Two-dimensional H⁻ in a trap, antisymmetric: a lower bound from the local energy, built term by term

Electrons 1 and 2 move in the xy plane around a fixed nucleus of charge 1. Their distances from it are a and b, and from each other u, and ∇ acts on the coordinates of both. A harmonic trap of frequency 0.08 pulls both towards the nucleus. E is the lowest level with orbital angular momentum 0 whose spatial wave function is antisymmetric in 1 and 2 and even under y → −y. In atomic units
  H = −∇²/2 + V, with V = −1/a − 1/b + 1/u + 2a²/625 + 2b²/625.
A large variational calculation gives E ≈ −1.86366 (computed). The task is to prove a lower bound without a basis set.

Use Hylleraas's coordinates s = a + b, t = a − b and u. Let p = ab, and let c = (a² + b² − u²)/(2ab) be the cosine of the angle at the nucleus. So V = 1/u − s/p + s²/625 + t²/625, and the configurations are |t| ≤ u ≤ s. The lowest state is unique and has no nodes beyond those that its symmetry forces, so it is χ times a function of s, t and u that is even in t, where χ = st. As ∇²χ = 0, ∇²(χf) = χΔf, where Δf = ∇²f + 2∇χ·∇f/χ. Then
  |∇s|² = 2, |∇t|² = 2, |∇u|² = 2, ∇s·∇t = 0, ∇s·∇u = s(1 − c)/u, ∇t·∇u = t(1 + c)/u, Δs = 4/s + s/p, Δt = 4/t − t/p, Δu = 6/u.

The local energy of φ = χ exp(−S) is
  W = Hφ/φ = V + ΔS/2 − |∇S|²/2.
For any state ψ of this form, integration by parts gives ⟨ψ|H − W|ψ⟩ = ∫|∇ψ − ψ∇φ/φ|²/2 ≥ 0, so E ≥ inf W (Barta's inequality). Here S must be finite inside the region. It may have cusps, but no kink across a surface, which would add a delta function to W. W is concave in the coefficients of S, so optimizing them is a convex problem with one constraint for each configuration, and only a few constraints are active. Adding a multiple of f to S changes W at the rate Δf/2 − ∇S·∇f. It can raise the best bound by at most its coefficient times the sum of these rates, weighted by the active constraints' Lagrange multipliers. Limits are for ε → 0⁺. Where W diverges, the constraint is that its leading coefficient is not negative, and the rates are those of that coefficient. The rates use the printed coefficients. Multipliers and optimized values are only computed. The multipliers add up to 1, apart from those where W diverges, and negligible ones are left out. “Proved” means that W ≥ the bound, with its denominators cleared, was verified rigorously for all configurations by Bernstein subdivision. Proved bounds are rounded down, and the gaps and their percentages come from the bounds and E as printed.

Start with S = αs + βu + γ(a² + b²), for which
  W = 2α/s + (3β + 1)/u + 4γ − β² + 2γa/s + 2γa/t + 2γb/s − 2γb/t + (α − 2)s/(2p) + s²/625 + t²/625 − (α + γa + γb)² − (γa − γb)² − βs(1 − c)(α + γa + γb)/u − βt(1 + c)(γa − γb)/u.
With γ = −0.04, β = −0.004 and α = 2, E ≥ −2.54 is proved, which leaves a gap of 0.68 to the computed E.
At the optimum, the active constraints are:
  (1) s = 5.64, t = 5.39, u = 5.39 (in line on the same side of the nucleus): multiplier 0.75
  (2) s = 5.6, t = 1.3, u = 5.6 (in line on opposite sides of the nucleus): multiplier 0.25
  (3) s = 1/ε, t = 0, u = 1/ε (both far away, in line on opposite sides of the nucleus): ε²W → 1/625 − γ², multiplier 130
Constraint (1) lies on u = t, where
  W = 2α/s + γ(s + t)/s + γ(s − t)/s + (3β + 1)/t + γ(s + t)/t − γ(s − t)/t + 4γ + s²/625 + t²/625 + 2(α − 2)s/(s² − t²) − (α + 0.5γ(s + t) + 0.5γ(s − t))² − (β + 0.5γ(s + t) − 0.5γ(s − t))².

Each new term comes from a scan of simple ones, with constants sized from the variational wave function. Every candidate in turn is added, with all the coefficients roughly optimized, and one is picked by how much of the gap it closes, with a penalty for a long Δf. The other candidates shown are sampled afterwards, favouring those that gain, but leaving out any that beat it or nearly tie. Pairs of the candidates shown are tried too, though some may be skipped. A pair is kept only if it looks clearly better than those tried that include the term picked and have no tiny coefficient. The search also tries dropping a term that it added earlier, or changing any constant in it. These tries are reported only when they are adopted.

Round 1. About 100 candidates are tried for a term δf, including these:
  f = ln(200 + s² + t²), Δf = 8(800 + 3s² + 3t²)/(200 + s² + t²)².
  f = ln(20 + s² + t²), Δf = 8(80 + 3s² + 3t²)/(20 + s² + t²)².
  f = u²/(5 + s)², Δf = 16/(5 + s)² − 8s(1 − c)/(5 + s)³ − 8u²/(s(5 + s)³) − 2su²/(p(5 + s)³) + 12u²/(5 + s)⁴.
  f = t²/(s + u), Δf = 12/(s + u) − 2t²/(p(s + u)) − 4t²/(s(s + u)²) − 2t²(5 + 2c)/(u(s + u)²) − st²/(p(s + u)²) + 4st²(1 − c)/(u(s + u)³) + 8t²/(s + u)³.
  f = u²/(2 + s)², Δf = 16/(2 + s)² − 8s(1 − c)/(2 + s)³ − 8u²/(s(2 + s)³) − 2su²/(p(2 + s)³) + 12u²/(2 + s)⁴.
  f = ln(30 + s + u), Δf = 4/(s(30 + s + u)) + 6/(u(30 + s + u)) + s/(p(30 + s + u)) − 4/(30 + s + u)² − 2s(1 − c)/(u(30 + s + u)²).
With all the coefficients optimized again:
  f | rates at (1), (2), (3) | weighted sum | best δ | bound
  ln(200 + s² + t²) | −0.078, −0.10, 0 | −0.084 | −20 | −2.09
  ln(20 + s² + t²) | −0.28, −0.49, 0 | −0.33 | −3.5 | −1.99
  u²/(5 + s)² | 0.083, −0.16, 0 | 0.022 | no gain (meaning under about 1% of what is left to gain)
  t²/(s + u) | −3.4, 0.63, 0 | −2.4 | −0.58 | −2.03
  u²/(2 + s)² | 0.15, −0.19, 0 | 0.065 | 0.16 | −2.52
  ln(30 + s + u) | 0.0449, −0.144, 0 | −0.0023 | no gain
Keep ln(20 + s² + t²), so that S = αs + βu + γ(a² + b²) + δ ln(20 + s² + t²).
With δ = −3.4, γ = −0.03, β = −0.007 and α = 2.04, E ≥ −1.994 is proved, which leaves a gap of 0.13.
At the optimum, the active constraints are:
  (1) s = 6.34, t = 5.88, u = 5.88 (in line on the same side of the nucleus): multiplier 0.5
  (2) s = 3.16, t = 2.69, u = 3.16 (in line on opposite sides of the nucleus): multiplier 0.5

Round 2. About 100 candidates are tried for a term ηf, including these:
  f = st²/(s² + t²), Δf = 4(3s² − t²)(s² + st − t²)(s² − st − t²)/(s(s² + t²)²(s² − t²)).
  f = u²/(2 + s), Δf = 16/(2 + s) − 4s(1 − c)/(2 + s)² − 4u²/(s(2 + s)²) − su²/(p(2 + s)²) + 4u²/(2 + s)³.
  f = t²u/(2 + s)³, Δf = 2t²(5 + 2c)/(u(2 + s)³) + 12u/(2 + s)³ − 2t²u/(p(2 + s)³) + 6st²(c − 1)/(u(2 + s)⁴) − 12t²u/(s(2 + s)⁴) − 3st²u/(p(2 + s)⁴) + 24t²u/(2 + s)⁵.
  f = ln(1 + a) + ln(1 + b), Δf = 1/(a(1 + a)) + 2/(s(1 + a)) + 2/(t(1 + a)) − 1/(1 + a)² + 1/(b(1 + b)) + 2/(s(1 + b)) − 2/(t(1 + b)) − 1/(1 + b)².
  f = t²/s, Δf = 12/s − 3t²/(sp).
  f = ln(5 + a²) + ln(5 + b²), Δf = 4/(5 + a²) + 4a/(s(5 + a²)) + 4a/(t(5 + a²)) − 4a²/(5 + a²)² + 4/(5 + b²) + 4b/(s(5 + b²)) − 4b/(t(5 + b²)) − 4b²/(5 + b²)².
With all the coefficients optimized again:
  f | rates at (1), (2) | weighted sum | best η | bound
  st²/(s² + t²) | −0.43, −0.30 | −0.37 | −0.074 | −1.967
  u²/(2 + s) | 2.9, −2.2 | 0.35 | 0.028 | −1.982
  t²u/(2 + s)³ | 0.19, −0.062 | 0.064 | 0.76 | −1.952
  ln(1 + a) + ln(1 + b) | −0.26, −0.23 | −0.25 | −0.24 | −1.941
  t²/s | −0.23, 0.82 | 0.30 | 0.093 | −1.968
  ln(5 + a²) + ln(5 + b²) | 0.081, 0.22 | 0.15 | 0.50 | −1.934
Keep ln(5 + a²) + ln(5 + b²), so that S = αs + βu + γ(a² + b²) + δ ln(20 + s² + t²) + η(ln(5 + a²) + ln(5 + b²)).
With η = 0.5, δ = −3.7, γ = −0.038, β = −0.01 and α = 2.007, E ≥ −1.936 is proved, which leaves a gap of 0.072.
At the optimum, the active constraints are:
  (1) s = 3.6, t = 3.3, u = 3.3 (in line on the same side of the nucleus): multiplier 0.5
  (2) s = 3.3, t = 2.54, u = 3.3 (in line on opposite sides of the nucleus): multiplier 0.25
  (3) s = 7.7, t = 5.6, u = 7.7 (in line on opposite sides of the nucleus): multiplier 0.24
  (4) s = 7.8, t = 5.7, u = 7.4 (125° apart as seen from the nucleus): multiplier 0.01

Round 3. About 100 candidates are tried for a term ζf, including these:
  f = t²u/(2 + s)³.
  f = st²/(s² + t²).
  f = u²/(5 + s)².
  f = t²/u, Δf = −2t²(3 + 2c)/u³ + 12/u − 2t²/(up).
  f = t²/s.
With all the coefficients optimized again:
  f | rates at (1), (2), (3), (4) | weighted sum | best ζ | bound
  t²u/(2 + s)³ | 0.013, 0.11, 0.21, 0.23 | 0.087 | 0.13 | −1.931
  st²/(s² + t²) | −1.0, 0.30, 0.86, 0.86 | −0.21 | −0.042 | −1.927
  u²/(5 + s)² | 0.18, −0.15, −0.11, −0.046 | 0.026 | 0.14 | −1.933
  t²/u | −4.9, 3.1, 3.3, 3.1 | −0.85 | −0.010 | −1.930
  t²/s | −2.56, 2.42, 3.09, 3.11 | 0.098 | 0.029 | −1.932
Keep st²/(s² + t²), so that S = αs + βu + γ(a² + b²) + δ ln(20 + s² + t²) + η(ln(5 + a²) + ln(5 + b²)) + ζst²/(s² + t²).
With ζ = −0.04, η = 0.4, δ = −3.6, γ = −0.032, β = −0.009 and α = 1.985, E ≥ −1.928 is proved, which leaves a gap of 0.064.
At the optimum, the active constraints are:
  (1) s = 3.83, t = 3.56, u = 3.56 (in line on the same side of the nucleus): multiplier 0.43
  (2) s = 3.2, t = 2.3, u = 3.2 (in line on opposite sides of the nucleus): multiplier 0.24
  (3) s = 7.8, t = 5.9, u = 7.6 (140° apart as seen from the nucleus): multiplier 0.18
  (4) s = 2.5, t = 0.1, u = 2.5 (in line on opposite sides of the nucleus): multiplier 0.11
  (5) s = 7.9, t = 6.3, u = 6.3 (in line on the same side of the nucleus): multiplier 0.04

Round 4. About 100 candidates are tried for a term κf, including these:
  f = ln(20 + u²), Δf = 16/(20 + u²) − 8u²/(20 + u²)².
  f = ln(10 + u²), Δf = 16/(10 + u²) − 8u²/(10 + u²)².
  f = t²/u.
  f = t²/(s + u).
With all the coefficients optimized again:
  f | rates at (1), (2), (3), (4), (5) | weighted sum | best κ | bound
  ln(20 + u²) | 0.47, −0.35, −0.40, −0.25, 0.35 | 0.033 | 0.60 | −1.921
  ln(10 + u²) | 0.64, −0.56, −0.46, −0.44, 0.41 | 0.026 | no gain
  t²/u | −5.6, 3.2, 3.2, 2.4, 0.27 | −0.79 | −0.049 | −1.915
  t²/(s + u) | −2.4, 1.5, 1.6, 1.2, 0.97 | −0.21 | −0.084 | −1.918
Keep t²/u, so that S = αs + βu + γ(a² + b²) + δ ln(20 + s² + t²) + η(ln(5 + a²) + ln(5 + b²)) + ζst²/(s² + t²) + κt²/u.
With κ = −0.05, ζ = −0.1, η = 0.3, δ = −2.9, γ = −0.028, β = −0.064 and α = 1.851, E ≥ −1.916 is proved, which leaves a gap of 0.052.
At the optimum, the active constraints are:
  (1) s = 3.73, t = 3.34, u = 3.57 (99° apart as seen from the nucleus): multiplier 0.41
  (2) s = 6.95, t = 5.44, u = 5.69 (45° apart as seen from the nucleus): multiplier 0.39
  (3) s = 3.49, t = 3.34, u = 3.49 (in line on opposite sides of the nucleus): multiplier 0.1
  (4) s = 2.3, t = 0, u = 2.3 (in line on opposite sides of the nucleus): multiplier 0.1

Round 5. About 60 candidates are tried for a term νf, including these:
  f = u², Δf = 16.
  f = u²/(2 + s).
  f = u³/s, Δf = 6u(4 + c)/s − u³/(sp).
  f = ln(30 + s + u).
  f = t²/(s + u).
  f = ln(2 + u), Δf = 6/(u(2 + u)) − 2/(2 + u)².
With all the coefficients optimized again:
  f | rates at (1), (2), (3), (4) | weighted sum | best ν | bound
  u² | 0.26, 15, −11, −4.0 | 4.5 | 0.0036 | −1.904
  u²/(2 + s) | −0.31, 2.3, −4.2, −1.0 | 0.25 | 0.0067 | −1.914
  u³/s | −0.20, 27, −33, −5.0 | 6.6 | no gain
  ln(30 + s + u) | 0.0067, −0.014, 0.076, −0.066 | −0.0017 | no gain
  t²/(s + u) | −0.226, 1.14, −4.57, 1.30 | 0.025 | no gain
  ln(2 + u) | −0.076, 0.13, −0.36, −0.36 | −0.052 | −0.35 | −1.902
Keep ln(2 + u), so that S = αs + βu + γ(a² + b²) + δ ln(20 + s² + t²) + η(ln(5 + a²) + ln(5 + b²)) + ζst²/(s² + t²) + κt²/u + ν ln(2 + u).
With ν = −0.35, κ = −0.05, ζ = −0.11, η = 0.3, δ = −3, γ = −0.025, β = −0.004 and α = 1.846, E ≥ −1.904 is proved, which leaves a gap of 0.040.
The search went further, but those steps are left out, as each gained little or was not proved.

In all, S = 1.846s − 0.004u − 0.025(a² + b²) − 3 ln(20 + s² + t²) + 0.3(ln(5 + a²) + ln(5 + b²)) − 0.11st²/(s² + t²) − 0.05t²/u − 0.35 ln(2 + u)
gives E ≥ −1.904. The gap is 6.0% of the first one. Optimized, all the terms give −1.902, and leaving out one that was added earlier would give:
  without ln(20 + s² + t²): −2.028
  without ln(5 + a²) + ln(5 + b²): −1.934
  without st²/(s² + t²): −1.922
  without t²/u: −1.927